Two qubits with Heisenberg exchange, and one mode with transverse coupling

With Pauli matrices X, Y, Z and an untruncated oscillator a, in units of a's quantum,
H = Z₁ + 2Z₂ + 0.25(X₁X₂ + Y₁Y₂ + Z₁Z₂) + a†a + (0.5X₁ + 0.25X₂)(a + a†).
Bound the ground energy E from below, by sums of squares and by constraints on the ground state's moments.

Bounds are rounded outwards (lower ones down, upper ones up). Gaps and percentages come from the printed numbers.

H is real and commutes with Z₁Z₂(−1)^(a†a). A Ritz state with up to 8 quanta gives E ≤ −2.86516134, which is S ≈ 0.115 below the uncoupled level at −2.750. Dropping the square A†A with A = 0.5X₁ + 0.25X₂ + a leaves −0.3125 + Z₁ + 2Z₂ + 0.25(Y₁Y₂ + Z₁Z₂), so E ≥ −3.0729, a gap of 1.8 S.

Any other squares A†A may be dropped too, if what remains acts on the qubits alone. Letting A combine a, a† and qubit operators of the same symmetry gives −2.8708, closing 97% of that gap. Further terms in A, the best pair first, with the runners-up in brackets:
Z₁a and Z₁a†: −2.86547, 99.9% closed (in their place, the pair with Z₁Z₂a would reach about −2.86549 and that with Y₁Y₂a −2.86830).

Pruned and rounded, such a certificate is H = R + Σ Qᵢⱼvᵢ†vⱼ, with Q positive semidefinite and given by its lower triangle:
v = (X₁, iY₁, X₂, iY₂, a, a†),
Q = [0.441; −0.358, 0.327; 0.224, −0.2, 0.432; −0.219, 0.203, −0.43, 0.431; 0.359, −0.143, 0.143, −0.11, 0.93; 0.141, −0.143, 0.107, −0.11, 0, 0.07].
Expanding reproduces H's terms with oscillators, here up to adjoints:
X₁a: 0.359 + 0.141 = 0.5
X₂a: 0.143 + 0.107 = 0.25
a†a: 0.93 + 0.07 = 1
iY₁a: 0.143 − 0.143 = 0
iY₂a: 0.11 − 0.11 = 0
What remains is R = −1.701 + 0.284Z₁ + 1.14Z₂ − 0.198X₁X₂ − 0.156Y₁Y₂ + 0.25Z₁Z₂, whose lowest eigenvalue gives E ≥ −2.878. This short version closes 94% of the first gap.

Allowing every A that is linear in the oscillator is the same as minimizing ⟨H⟩ over moments of degree 2 with all ⟨A†A⟩ ≥ 0, and gives −2.86516199. An eigenstate also has ⟨[H, O]⟩ = 0.
A ground state has ⟨O†[H, O]⟩ ≥ 0 as well, since O cannot lower its energy. One case limits the fourth moment:
O = a²: ⟨X₁a†²a + 0.5X₂a†²a + 2a†²a²⟩ ≤ 0.

In the table O runs over the products whose commutator fits the degree, and ⟨Oᵢ†[H, Oⱼ]⟩ is a positive matrix.
constraints | moments | lower bound | gap/S | time
degree 2: squares | 27 | −2.86516199 | 5.7e-6 | 20 ms
and [H, O] | 27 | −2.86516160 | 2.3e-6 | 20 ms
and O†[H, O] | 27 | −2.86516153 | 1.7e-6 | 50 ms
degree 4: squares alone | 65 | −2.86516199 | 5.7e-6 | 20 ms
and O†[H, O] for O = a² | 65 | −2.86516187 | 4.6e-6 | 30 ms
and [H, O] | 65 | −2.86516153 | 1.7e-6 | 40 ms
and O†[H, O] | 65 | −2.86516135* | 8.7e-8 | 80 ms
*Proved, but the solver was too inaccurate to tell whether these constraints give more.
Squares of degree 4 alone gain nothing, as their quartic terms cannot cancel. The solver's residuals are bounded with the ground state's ‖aᵏψ‖ ≤ 0.75ᵏ, which follows from taking those powers for O. Maximizing ⟨H⟩ under the last row's constraints gives E ≤ −2.8651613 with no trial state.

With ⟨H⟩ held below the Ritz bound, the sixth row encloses these moments of the equal mixture of ground states:
moment | first row's optimum (uncertified) | proved
⟨Z₁⟩ | −0.915 | [−0.9154, −0.9153]
⟨Z₂⟩ | −0.996 | [−0.9960, −0.9959]
⟨X₁X₂⟩ | 0.042 | [0.0418, 0.0419]
⟨Y₁Y₂⟩ | −0.008 | [−0.0084, −0.0083]
⟨Z₁Z₂⟩ | 0.913 | [0.9126, 0.9127]
⟨X₁a⟩ | −0.227 | [−0.2273, −0.2272]
⟨X₂a⟩ | −0.052 | [−0.0522, −0.0521]
⟨a²⟩ | 0.127 | [0.1266, 0.1267]
⟨a†a⟩ | 0.059 | [0.0588, 0.0589]